The saturation field of the spin-1 Ising–Heisenberg two-leg ladder with single-ion anisotropy

Each cell n ∈ ℤ has spins aₙ and bₙ of length 1 (ħ = 1), and

H = H₀ − h Sᶻ_total, with H₀ = Σₙ [aᶻₙaᶻₙ₊₁ + bᶻₙbᶻₙ₊₁ + 1.5 aₙ·bₙ + 0.25 [(aᶻₙ)² + (bᶻₙ)²]].

Bracket h_sat, the least h at which the polarized state is a ground state.

Upper bounds are rounded up, after adding a tiny safety margin.

The polarized state has ⟨H₀⟩ = 2 × 1 + 1.5 × 1 + 2 × 0.25 × 1 = 4 per cell. A magnon (one spin lowered by a step) of momentum k costs an eigenvalue of h + T, where the Hermitian matrix T has

T_aa = −3.75, T_bb = −3.75, T_ab = 1.5.

At every k, det(h + T) = (h − 5.25)(h − 2.25). The largest root in h is the same at every k (a flat band). Below it a magnon lowers the energy, so h_sat ≥ h₁ = 5.25.

For each spin let ν = s − Sᶻ and β = S⁺/√(2s). Then, summing the quadratic form over sites, H = const + β†(h + T)β + V, with

V = Σₙ [ν(aₙ)ν(aₙ₊₁) + ν(bₙ)ν(bₙ₊₁) + 1.5 ν(aₙ)ν(bₙ) + (h − 3.25) ν(aₙ)(ν(aₙ) − 1)/2 + (h − 3.25) ν(bₙ)(ν(bₙ) − 1)/2].

At h = 5.25, with |A|² = A†A, β†(h + T)β = Σₙ [(3/4) |a⁺ₙ + b⁺ₙ|²]. Every part is nonnegative at h₁, so h_sat = h₁ exactly.

For comparison, H is the sum of the translates of

K = aᶻ₁aᶻ₂ + bᶻ₁bᶻ₂ + (3/4) (a₁·b₁ + a₂·b₂) + (1/8) [(aᶻ₁)² + (aᶻ₂)² + (bᶻ₁)² + (bᶻ₂)²] − h[(1/2) (aᶻ₁ + aᶻ₂ + bᶻ₁ + bᶻ₂)],

whose polarized state lies below all its states with 1, 2, 3 and 4 magnons beyond h ≈ 5.25000, 4.831, 4.145 and 3.763 respectively (no larger number needs more than the highest of these), so h_sat ≤ 5.25001.

With coupling g on (aᶻₙ)² + (bᶻₙ)², the cluster a₁…b₃ confirms each h₁ as h_sat to 0.00001:

g | h₁ | reached at
−0.25 | 4.75 | every k
0.125 | 5.125 | every k
0.375 | 5.375 | every k
0.5 | 5.5 | every k
0.75 | 5.75 | every k
1 | 6 | every k